Weighted clusters for the spin-1/2 ring-exchange model on the star lattice with the short diagonals of its dodecagons, J = (1, 1, 1), K = 0.2

Spins 1/2 sit on the infinite star lattice with the short diagonals of its dodecagons. Its 2D cell has six sites (A1 to A6), and A6(0,−1) is A6 shifted by (0,−1) cells. Each cell's 21 bonds form three symmetry classes:
class 1, J₁ = 1: A1–A2, A1–A4, A2–A4, A3–A5, A3–A6, A5–A6 (making triangles)
class 2, J₂ = 1: A1–A6(0,−1), A2–A5(−1,0), A3–A4 (making dimers)
class 3, J₃ = 1: A1–A3, A1–A3(0,−1), A1–A5(−1,0), A1–A5(0,−1), A2–A3, A2–A3(−1,0), A2–A6(−1,0), A2–A6(0,−1), A4–A5, A4–A5(−1,0), A4–A6, A4–A6(0,−1) (short diagonals, making a connected net)
H = Σ J Sᵢ·Sⱼ + K Σ R counts each bond once, with K = 0.2 and ħ = 1. Each cell has a term R on the rings A1–A3(0,−1)–A4(0,−1)–A6(0,−1), A1–A3–A4–A6(0,−1), A1–A5(−1,0)–A2–A6(0,−1), A1–A5(0,−1)–A2(1,−1)–A6(0,−1), A2–A3(−1,0)–A4(−1,0)–A5(−1,0) and A2–A3–A4–A5(−1,0). It is the cyclic permutation of the four spins plus its inverse. Bound the ground-state energy per site, e.

Bounds are rounded outwards (lower ones down, upper ones up). Gaps and percentages come from the printed numbers.

Let c₁, c₂, c₃ be the means of ⟨S·S⟩ over each class and r that of ⟨R⟩ over the rings. Then e = c₁ + 0.5 c₂ + 2c₃ + 0.2 r. One bond has S·S = −3/4, 1/4 at total spin 0, 1, with levels −0.75, 0.25. R lies between −2 and 2. Term by term, e ≥ −(7/2) × 0.75 − 0.4 = −3.0250.

Any state bounds e from above. These repeat a unit along the given cell vectors, perhaps with commuting or disjoint gates on top, so that interval arithmetic can evaluate them on the infinite lattice.
optimized unit | repeated by | e ≤
24 unentangled spins | (2,−4) (1,0) | −0.3787
one 14-site and one 10-site cluster | (2,−4) (1,0) | −0.5684
one 12-site cluster joined by two 4-site gates | (1,0) (1,−2) | −0.6108

For Anderson's cluster bound, spread one cell's total couplings, 6 for c₁, 3 for c₂, 12 for c₃ and 1.2 for r, over the matching terms in a cluster, to make an operator W. Averaged over its symmetry copies, ⟨W⟩ = 6e in the ground state, so e ≥ λ/6 for its lowest eigenvalue λ. The weights can be tuned, and other terms added with weights that cancel over equivalent places, since neither changes that average. These are six of 47 clusters tried with tuned weights, each the best trade-off of bound and simplicity in its size range, except IV, picked as a weaker contrast:
I, a class-1 triangle with three of its nine neighbours: A1, A2, A4, A3, A5(−1,0), A6(0,−1)
II, A1 with its seven neighbours: A1, A6(0,−1), A2, A4, A3, A5(−1,0), A3(0,−1), A5(0,−1)
III, a class-2 bond with its eight neighbours: A1, A6(0,−1), A2, A4, A3(0,−1), A5(0,−1), A3, A4(0,−1), A5(−1,0), A2(1,−1)
IV, a class-1 triangle with its nine neighbours: A1, A2, A4, A3, A5(−1,0), A6(0,−1), A5, A6, A3(−1,0), A3(0,−1), A5(0,−1), A6(−1,0)
V, a triangle with its nine neighbours and one further site: A1, A3, A4, A2, A6(0,−1), A5, A6, A5(−1,0), A2(1,0), A1(0,1), A5(0,−1), A3(0,−1), A2(1,−1)
VI, a class-2 bond with its eight neighbours and four further sites: A1, A6(0,−1), A2, A4, A3(0,−1), A5(0,−1), A3, A4(0,−1), A5(−1,0), A2(1,−1), A5, A2(0,−1), A3(−1,0), A4(1,−1)

The table has certified lower bounds on e, with the number of free weights in brackets. The gap is from a row's best bound to the best trial state's energy, relative to 0.6608, that state's depth below the infinite-temperature energy 0.05.
cluster | sites | bonds by class | equal weights | tuned weights | added pair terms | added four-site terms | gap | seconds
I | 6 | 3+3+6 | −1.0446 | none free | none free | none free | 66% | <0.1
II | 8 | 6+3+8 | −1.0036 | −0.8676 (8) | −0.8672 (9) | −0.8003 (32) | 29% | 0.2
III | 10 | 6+5+12 | −0.8434 | −0.7578 (5) | −0.7531 (6) | −0.7466 (21) | 21% | 0.6
IV | 12 | 12+3+12 | −0.8962 | −0.8500 (3) | none free | −0.7870 (11) | 27% | 0.7
V | 13 | 9+6+16 | −0.8549 | −0.7464 (34) | −0.7426 (66) | not run | 20% | 10
VI | 14 | 10+5+16 | −0.9176 | −0.7565 (7) | −0.7528 (13) | not run | 21% | 4
On V, tuned weights close 44% of the gap from −0.8549 and added pair terms 1.6%. The 10 sites of III beat the 12 of IV by 0.0404.

Number the sites of III from 1 to 10. Each row's terms share its weight evenly.
for | terms | equal weight | mean in a ground state of that W | tuned weight
c₁ | 1–3, 1–4, 2–5, 2–6 | 4 | −0.159 | 5.177
c₁ | 3–4, 5–6 | 2 | 0.209 | 0.823
c₂ | 1–2 | 0.6 | 0.118 | 2.104
c₂ | 3–9, 4–7, 5–8, 6–10 | 2.4 | −0.226 | 0.896
c₃ | 1–5, 1–6, 2–3, 2–4 | 4 | −0.286 | 5.463
c₃ | 1–7, 1–9, 2–8, 2–10 | 4 | −0.178 | 5.507
c₃ | 3–7, 4–9, 5–10, 6–8 | 4 | −0.276 | 1.03
r | 1–5–8–2, 1–6–10–2, 1–7–4–2, 1–9–3–2 | 0.8 | −0.876 | 1.252
r | 3–7–4–9, 10–5–8–6 | 0.4 | −1.770 | −0.052
Equal weights let c₁ be −0.159 on 1–3 but 0.209 on the equivalent 3–4. Tuning gives these two terms the weights 1.3 and 0.41, and both means become −0.047 in a mixture of the tuned W's lowest states. For total Sᶻ = 1, 2, 3, 4, 5, W's lowest levels are −4.5474, −4.5474, −4.5474, −2.5195, 7.6500, and no other sector goes below the least of them. With these rounded weights, interval Cholesky factorization proves W ≥ −4.5474, so e ≥ −0.7579. The table's −0.7578 comes from a separate certificate, with the weights tuned to seven decimals.

That optimum still tells apart operators that the lattice makes equivalent. Added terms equalize the set below.
added terms | mean beforehand | weight
S·S on 1–8, 1–10, 2–7, 2–9 | 0.107 | −0.6
S·S on 7–9, 8–10 | 0.175 | 0.6
The nine earlier weights are now 5.14, 0.86, 1.88, 1.12, 5.25, 5.68, 1.07, 1.22, −0.02. With this rounding, W ≥ −4.5194, so e ≥ −0.7533, a gain of 0.0046. The table's −0.7531 comes from a separate certificate, with the weights tuned to seven decimals.

The best lower bound is the table's entry for V with added pair terms, whose certificate isn't printed. So −0.7426 ≤ e ≤ −0.6108, which is 0.2321 to 0.3639 below the unentangled state's −0.3787. Diagonalizing 18 sites with periods (1,1) (1,−2) gives an uncertified −0.6848.
uncertified mean | optimum of cluster V | best trial state | difference × coefficient in e
c₁ | −0.0470 | −0.1185 | −0.0715
c₂ | −0.1143 | −0.1194 | −0.0026
c₃ | −0.2308 | −0.1393 | 0.1830
r | −0.8836 | −0.7700 | 0.0227
The last column adds up to 0.1316, which differs from cluster V's gap of 0.1318 owing to rounding.

Retuning cluster V, without added terms, at other values of K gives these bounds, beside its uncertified means:
K | e ≥ | c₁ | c₂ | c₃ | r
−0.4 | −0.9674 | 0.11 | −0.62 | −0.16 | 1.11
−0.2 | −0.7605 | 0.14 | −0.50 | −0.23 | 0.90
0 | −0.6541 | 0.08 | −0.21 | −0.31 | 0.05
0.4 | −0.9698 | −0.06 | −0.16 | −0.15 | −1.34
0.6 | −1.2498 | −0.07 | −0.18 | −0.11 | −1.44
1 | −1.8357 | −0.08 | −0.20 | −0.09 | −1.48
Used as a trial state at another K, the original ground state has energy e + (r)(K − 0.2), which can't be below that row's bound. Since e ≤ −0.6108, K = 1 gives r ≥ (−1.8357 + 0.6108)/0.8 ≥ −1.532 and K = 0 gives r ≤ (−0.6541 + 0.6108)/(−0.2) ≤ 0.217.